The three lowest ¹P° levels of C⁴⁺, with the nucleus screened at κ = 0.1

Two electrons move in continuous space around a fixed nucleus of charge 6. In atomic units,
H = p₁²/2 + p₂²/2 − 6exp(−0.1r₁)/r₁ − 6exp(−0.1r₂)/r₂ + 1/r₁₂.
The ¹P° sector has L = 1, odd parity and symmetry in the positions of 1 and 2. Its continuum starts at E∞, the screened 1s energy of C⁵⁺. Enclose its lowest levels E₁ ≤ E₂ ≤ E₃, relative to the binding energies Bₖ = E∞ − Eₖ, taking the bound on E₄ from a homotopy.

Bounds and the final ranges are rounded outwards (lower ends down, upper ends up), but Ritz values along the path to the nearest. Gaps, shortfalls and margins come from the printed numbers, unless stated otherwise.

The start. Dropping 1/r₁₂ leaves H(0), two electrons in −6exp(−0.1r)/r. Counting nodes in interval arithmetic gives −17.40741852 ≤ E∞ ≤ −17.40741851. Every other orbital lies above −4.0, and twice that exceeds E∞, so below E∞ one electron stays in 1s. Screening raises a level by between 0 and 0.6:
orbital | Coulomb | screened ≥ | Coulomb + 0.6
2p | −4.50000 | −3.92425 | −3.90000
3p | −2.00000 | −1.45817 | −1.40000
4p | −1.12500 | −0.62670 | −0.52500
5p | −0.72000 | −0.27216 | −0.12000
6p | −0.50000 | −0.10711 | 0.10000
7p | −0.36735 | −0.03184 | 0.23265
Adding E∞, the lowest ¹P° levels of H(0) are at least −21.3317 (1s2p), −18.8656 (1s3p), −18.0342 (1s4p), −17.6796 (1s5p), −17.5146 (1s6p) and −17.4393 (1s7p).

The homotopy. H(t) = H(0) + t/r₁₂ increases with t, so a lower bound on a level holds for all later t. Each step picks a t at which level j is still under the known bound ρ on level j + 1, and bounds level j by Temple's inequality, Eⱼ ≥ ⟨H⟩ − σ²/(ρ − ⟨H⟩), for a function of 138 terms with variance σ². It starts from H(0)'s level 6, and rounds each bound down:
t | known | ⟨H(t)⟩ | σ² | new
0.58 | E₆ ≥ −17.4393 | −17.44175 | 4.82e-6 | E₅ ≥ −17.4438
1 | E₅ ≥ −17.4438 | −17.48542 | 2.15e-5 | E₄ ≥ −17.486
So the index falls from 6 to 4, and that level's Ritz value at t = 1 is −17.4854.

The lowest Ritz values along the path, in the homotopy's space of 138 terms, with – for those above E∞:
t | E₁ | E₂ | E₃ | E₄ | E₅
0 | −21.3316 | −18.8656 | −18.0341 | −17.6796 | −17.5145
0.25 | −20.9527 | −18.7018 | −17.9452 | −17.6262 | −17.4814
0.5 | −20.5930 | −18.5458 | −17.8609 | −17.5760 | −17.4509
0.75 | −20.2523 | −18.3977 | −17.7811 | −17.5290 | −17.4233
1 | −19.9300 | −18.2574 | −17.7058 | −17.4854 | –

Temple and Lehmann. Take the bound on E₄ as ρ = −17.486. No level lies between E₃ and ρ, so (H − E₃)(H + 17.486) ≥ 0. Any ψ with ⟨H⟩ < −17.486 and variance σ² then gives E₃ ≥ ⟨H⟩ − σ²/(−17.486 − ⟨H⟩). Temple's bound uses the third Rayleigh–Ritz function, and Lehmann's the function that maximizes the right-hand side, among
ψ = [w₂P(Ω) + w₁P(Ω − 2)] exp(−6r₁ − 0.74r₂) + w₂P(Ω − 2) exp(−9r₁ − 9r₂) + (1 ↔ 2),
where wⱼ = xⱼ + iyⱼ, and each P(n) is any polynomial of degree n in r₁, r₂, r₁₂ (absent for n < 0). The table gives the Ritz upper bound, that function's variance, the two lower bounds, and the gap from Lehmann to Ritz.
Ω | terms | Ritz | σ² | Temple | Lehmann | gap/B₃ | seconds
1 | 4 | −0.15 | 110 | – | – | – | 0.03
2 | 12 | −17.5829 | 0.0855 | −18.47 | −17.73 | 0.49 | 0.2
3 | 28 | −17.6444 | 0.280 | −19.5 | −17.711 | 0.22 | 0.3
4 | 55 | −17.6838 | 0.326 | −19.4 | −17.709 | 0.085 | 0.6
5 | 96 | −17.7006 | 0.148 | −18.40 | −17.7077 | 0.024 | 2
6 | 154 | −17.7049 | 0.0356 | −17.87 | −17.7074 | 0.0084 | 4
Up to Ω = 1 the Ritz value exceeds −17.486, so no lower bound is given. Interval arithmetic certifies −17.7074 ≤ E₃ ≤ −17.7049, and the upper bound gives the scale B₃ ≈ 0.2975.

A certificate of 10 terms:
ψ = (1 − 0.49r₂ − 0.28r₂² + 0.091r₂³ + 0.0023r₁²r₂) w₂ exp(−6r₁ − 0.74r₂) + (−0.019r₂ + 0.019r₁₂) w₁ exp(−6r₁ − 0.74r₂) + (2.3r₂ + 4.2r₁ + 2.3r₁₂) w₂ exp(−9r₁ − 9r₂) + (1 ↔ 2)
has ⟨H⟩ ≈ −17.55863 and σ² ≈ 0.01111. Subtracting 0.01111/0.07263 gives E₃ ≥ −17.7116, which is 0.023 B₃ short of the upper bound. Refitting without each term in turn, with unrounded coefficients, multiplies the shortfall by 1.4, 1.1, 1.2, 2.8, 1.0, 1.0, 1.0, 1.0, 1.1, 1.1.

What mattered for E₃. With the space at Ω = 5 restricted in one way at a time, the unrounded bounds lie this far from the unrounded Ritz value at Ω = 6, in units of B₃:
restriction | terms | Ritz above | Lehmann below
full space | 96 | 0.014 | 0.0090
without exp(−9r₁ − 9r₂) | 76 | 0.030 | 0.013
no r₁₂ in P | 41 | 0.016 | 0.0096
even powers of r₁₂ in P | 60 | 0.015 | 0.0093
P linear in r₁₂ | 68 | 0.015 | 0.0090
P quadratic in r₁₂ | 84 | 0.015 | 0.0090
only the factor w₂ | 76 | 0.015 | 0.0090

Level 2. The lower bound on E₃, rounded down, now serves as ρ = −17.708, with
ψ = [w₂P(Ω) + w₁P(Ω − 2)] exp(−6r₁ − 2.2r₂) + w₂P(Ω − 2) exp(−9r₁ − 9r₂) + (1 ↔ 2).
Ω | terms | Ritz | σ² | Temple | Lehmann | gap/B₂ | seconds
1 | 4 | −17.923 | 1.66 | −25.7 | −20.1 | 2.6 | 0.04
2 | 12 | −18.227 | 0.334 | −18.88 | −18.43 | 0.24 | 0.2
3 | 28 | −18.2546 | 0.0687 | −18.39 | −18.281 | 0.031 | 0.3
4 | 55 | −18.2571 | 0.00667 | −18.270 | −18.2602 | 0.0036 | 0.6
5 | 96 | −18.25734 | 7.26e-4 | −18.2587 | −18.25768 | 4.0e-4 | 2
6 | 154 | −18.257351 | 4.70e-5 | −18.257437 | −18.257381 | 3.5e-5 | 3
At Ω = 2, by the unrounded values, Lehmann gives up about 0.0083 in ⟨H⟩ to cut σ² from 0.334 to 0.107. So −18.257381 ≤ E₂ ≤ −18.257351, and the upper bound gives the scale B₂ ≈ 0.8499.

A certificate of 9 terms:
ψ = (1 − 0.56r₂ + 0.26r₁₂ − 0.087r₁r₂ + 0.086r₁r₁₂ − 0.17r₁₂² − 0.2r₂³ − 0.13r₂²r₁₂ + 0.11r₂r₁₂²) w₂ exp(−6r₁ − 2.2r₂) + (1 ↔ 2)
has ⟨H⟩ ≈ −18.2491 and σ² ≈ 0.0345. Subtracting 0.0345/0.5411 gives E₂ ≥ −18.313, which is 0.065 B₂ short of the upper bound. Refitted without each term in turn, the shortfall grows by factors of 11, 3.2, 2.9, 1.2, 1.2, 2.3, 2.4, 1.2, 1.4.

Where the slack in E₂ is. By quadrature, each range of the larger distance holds these shares of the Ritz function's probability and variance:
max(r₁, r₂) | probability at Ω = 5 | σ² at Ω = 2 | σ² at Ω = 5
below 0.08 | < 0.1% | 5.4% | 18.5%
0.08 to 0.5 | 2.9% | 69.0% | 48.0%
0.5 to 3 | 65.8% | 21.9% | 26.3%
3 to 6 | 31.2% | 3.7% | 6.5%
above 6 | 0.1% | < 0.1% | 0.7%

Level 1. The lower bound on E₂, rounded down, now serves as ρ = −18.26, with
ψ = [w₂P(Ω) + w₁P(Ω − 2)] exp(−6r₁ − 4.2r₂) + w₂P(Ω − 2) exp(−9r₁ − 9r₂) + (1 ↔ 2).
Ω | terms | Ritz | σ² | Temple | Lehmann | gap/B₁ | seconds
0 | 1 | −18.4068 | 18.1 | −142 | −142 | 49 | 0.02
1 | 4 | −19.6933 | 3.43 | −22.1 | −20.8 | 0.44 | 0.03
2 | 12 | −19.9024 | 0.942 | −20.48 | −19.969 | 0.026 | 0.1
3 | 28 | −19.9275 | 0.138 | −20.011 | −19.9332 | 0.0023 | 0.3
4 | 55 | −19.92982 | 0.0131 | −19.9377 | −19.93026 | 1.7e-4 | 1
5 | 96 | −19.929980 | 0.00102 | −19.93060 | −19.930019 | 1.5e-5 | 2
6 | 154 | −19.9299899 | 6.59e-5 | −19.930030 | −19.9299934 | 1.4e-6 | 5
At Ω = 2, by the unrounded values, Lehmann gives up about 0.034 in ⟨H⟩ to cut σ² from 0.942 to 0.161. So −19.9299934 ≤ E₁ ≤ −19.9299899, and the upper bound gives the scale B₁ ≈ 2.523.

A certificate of 8 terms:
ψ = (r₂ + 0.069r₁₂ − 0.27r₁r₂ + 0.23r₁r₁₂ + 0.53r₂³) w₂ exp(−6r₁ − 4.2r₂) + (0.21 − 0.22r₂) w₁ exp(−6r₁ − 4.2r₂) + (0.11) w₂ exp(−9r₁ − 9r₂) + (1 ↔ 2)
has ⟨H⟩ ≈ −19.9060 and σ² ≈ 0.135. Subtracting 0.135/1.646 gives E₁ ≥ −19.989, which is 0.023 B₁ short of the upper bound. Refitted without each term in turn, the shortfall grows by factors of 22, 1.5, 2.0, 1.7, 5.7, 8.3, 3.1, 1.8.

Uncertified moments of three trial functions for E₁, where a cusp is the mean logarithmic slope of ψ at contact:
function | Ritz, Ω = 2 | Lehmann, Ω = 2 | Ritz, Ω = 6
⟨r₁⟩ = ⟨r₂⟩ | 0.6038 | 0.5676 | 0.6336
⟨r₁₂⟩ | 0.9801 | 0.9078 | 1.040
⟨1/r₁₂⟩ | 1.300 | 1.402 | 1.253
cusp in r₁ (Kato's value: −6) | −6.047 | −6.001 | −6.000

What the starting level buys:
start at t = 0 | steps in t | E₄ ≥ | margin over E₃'s upper bound, in B₃
E₄ ≥ −17.6796 | none | −17.6796 | 0.085
E₅ ≥ −17.5146 | 0.805 | −17.523 | 0.61
E₆ ≥ −17.4393 | 0.58, 1 | −17.486 | 0.74

What follows. One unit of energy is about 27.211 eV, and the approximate values come from the lower ends. The last 2 columns show how far each lower bound falls short of the best upper one, divided by that level's scale.
k | Bₖ | ≈ Bₖ in eV | H(0) | Lehmann
1 | 2.5225713 to 2.5225749 | 68.6 | 0.56 | 1.4e-6
2 | 0.849932 to 0.849963 | 23.1 | 0.72 | 3.5e-5
3 | 0.2974 to 0.3000 | 8.09 | 1.1 | 0.0084
The fourth ¹P° level is bound by at most 0.079.